Confining the equilibrium size of ¹A₁ in two electrons on three charges 2/3 (isosceles triangle with apex angle 120°)

Two electrons move in the continuum around fixed point charges: X(1) and X(3) are each a distance R from X(2), at an angle of 120°. In atomic units Ĥ = h₁ + h₂ + 1/r₁₂ + C/R, with h = −∇²/2 − (2/3)/r_X(1) − (2/3)/r_X(2) − (2/3)/r_X(3). Here C/R is the centres' exact repulsion, so C is 2·(4/9)/1 + (4/9)/1.732 ≈ 1.145. The point group is C2v, with X(1) at (0, 0.87, −0.17)R, X(2) at (0, 0, 0.33)R and X(3) at (0, −0.87, −0.17)R. E(R) is the lowest level in ¹A₁ (totally symmetric). Where is its minimum, with the shape held fixed?

Bounds are rounded outwards (lower ones down, upper ones up), C is rounded down in the bound for small R, and each chord's constant term comes from its rounded slope. Gaps and percentages come from the printed numbers, and the gaps are rounded up.

At each size, h is replaced by certified lower bounds on its levels, and 1/r₁₂ by the smaller (Q r₁₂ Q)⁻¹ on a set Q of orbital pairs. That is Bazley's lower bound on E, and it also gives a ρ below the next level. A normalized ψ of K correlated Gaussians gives the upper bound λ, with residual r = (Ĥ − λ)ψ. For a shift c that makes Ĥ + c positive, (Ĥ − E)(Ĥ − ρ)/(Ĥ + c) ≥ 0. This weighted form of Temple's inequality puts E within the gap μ(ρ + c)/(ρ − λ) of λ, for a certified μ ≥ ⟨r|(Ĥ + c)⁻¹|r⟩, rounded up far enough to cover the rounding of λ. An uncertified scan with a small basis locates the well and guides the choice of sizes. At R = 1.54, where ρ = −0.427 and c = 2.267:

K | λ | weighted gap
8 | −0.7389 | 0.00747·1.84/0.3119 ≤ 0.0441
16 | −0.74152 | 0.00149·1.84/0.31452 ≤ 0.00872
32 | −0.74201 | 0.000241·1.84/0.31501 ≤ 0.00141
64 | −0.742097 | 2.34×10⁻⁵·1.84/0.315097 ≤ 0.000137
128 | −0.7421046 | 2.31×10⁻⁶·1.84/0.3151046 ≤ 0.0000135
256 | −0.74210534 | 3.74×10⁻⁷·1.84/0.31510534 ≤ 0.00000219

The well's lowest upper bound is U = −0.74210534, at R = 1.54. Other sizes, each with its own c, can do with fewer Gaussians where they lie well above that:

R | Bazley | ρ | K | λ | weighted gap | best lower bound L | seconds
0.9 | −0.6414 | −0.192 | 16 | −0.62073 | 0.00112·2.796/0.42873 ≤ 0.00731 | −0.62804 | 6.3
1.33 | −0.7509 | −0.388 | 64 | −0.734929 | 1.94×10⁻⁵·2.271/0.346929 ≤ 0.000127 | −0.735056 | 9.1
1.48 | −0.7574 | −0.417 | 128 | −0.7416092 | 2.63×10⁻⁶·1.88/0.3246092 ≤ 0.0000153 | −0.7416245 | 17
1.524 | −0.7575 | −0.424 | 256 | −0.74207128 | 3.34×10⁻⁷·1.855/0.31807128 ≤ 0.00000195 | −0.74207323 | 54
1.535 | −0.7573 | −0.425 | 256 | −0.74210193 | 3.11×10⁻⁷·1.839/0.31710193 ≤ 0.00000181 | −0.74210374 | 58
1.54 | −0.7572 | −0.427 | 256 | −0.74210534 | 3.74×10⁻⁷·1.84/0.31510534 ≤ 0.00000219 | −0.74210753 | 56
1.546 | −0.7572 | −0.427 | 256 | −0.74210100 | 3.29×10⁻⁷·1.843/0.31510100 ≤ 0.00000193 | −0.74210293 | 53
1.56 | −0.7566 | −0.428 | 256 | −0.74205589 | 2.44×10⁻⁷·1.828/0.31405589 ≤ 0.00000143 | −0.74205732 | 54
1.61 | −0.7555 | −0.435 | 128 | −0.7415221 | 2.34×10⁻⁶·1.784/0.3065221 ≤ 0.0000137 | −0.7415358 | 18
1.8 | −0.7475 | −0.451 | 64 | −0.735387 | 2.60×10⁻⁵·1.683/0.284387 ≤ 0.000154 | −0.735541 | 8.3
2.6 | −0.6892 | −0.466 | 16 | −0.6819 | 0.00172·1.364/0.2159 ≤ 0.0109 | −0.6892 | 5.4
5.5 | −0.5430 | −0.469 | 8 | −0.5379 | 0.00764·1.113/0.0689 ≤ 0.1235 | −0.5430 | 4.5
12 | −0.4788 | −0.468 | 8 | −0.4763 | 0.000343·1.167/0.0083 ≤ 0.0483 | −0.4788 | 12

Scaling lengths by R turns R²Ĥ into a kinetic energy plus R times a fixed potential, so R²E is concave and lies above its chords. Between sizes a and b, R²(E − U) is therefore at least its own chord less |U|(R − a)(b − R). Give each size with L > U the reach w = R√((L − U)/|U|), rounded down. By Cauchy–Schwarz, E stays above U between two sizes whose reaches add up to more than the step between them:

R | L − U | w | w + next w, against the step
0.9 | 0.11406534 | 0.352 | 0.481 > 0.43
1.33 | 0.00704934 | 0.129 | 0.1666 > 0.15
1.48 | 0.00048084 | 0.0376 | 0.0476 > 0.044
1.524 | 0.00003211 | 0.01 | 0.01225 > 0.011
1.535 | 0.00000160 | 0.00225 | —
1.54 | −0.00000219 | no reach | —
1.546 | 0.00000241 | 0.00278 | 0.01528 > 0.014
1.56 | 0.00004802 | 0.0125 | 0.0571 > 0.05
1.61 | 0.00056954 | 0.0446 | 0.2136 > 0.19
1.8 | 0.00656434 | 0.169 | 0.863 > 0.8
2.6 | 0.05290534 | 0.694 | 3.534 > 2.9
5.5 | 0.19910534 | 2.84 | 9.98 > 6.5
12 | 0.26330534 | 7.14 | —

For small R, uniting the centres and dropping the electrons' repulsion (1s², charge 2) gives E ≥ −4 + 1.1454/R, which is at least −0.19 up to R = 0.3. Its reach there is 0.258, and 0.61 > 0.6 joins it to R = 0.9. For large R, the lowest level of h is above −0.3342 at R = 12 and never falls on stretching (Lieb and Simon), so from there on E ≥ −0.6684 > U. Over all R, then, E is lowest between R = 1.535 and 1.546 (±0.36%). The chords there, rounded down to R²E ≥ 1.75701846 − 2.28376668R and 1.76401736 − 2.28831142R, keep E above −0.7421081 and −0.7421086, so that minimum is in [−0.7421086, −0.74210534]. The minimum is between 0.29766089 and 0.2976642 below separated centres with one 1s electron on a charge 2/3 and one 1s electron on another charge 2/3 (−2/9 − 2/9 = −4/9), a depth known to ±0.00056%. Other ways of breaking up, or of changing shape, may lie lower. Bazley's bounds alone first exceed U at R = 0.9 and 2.6, going outwards.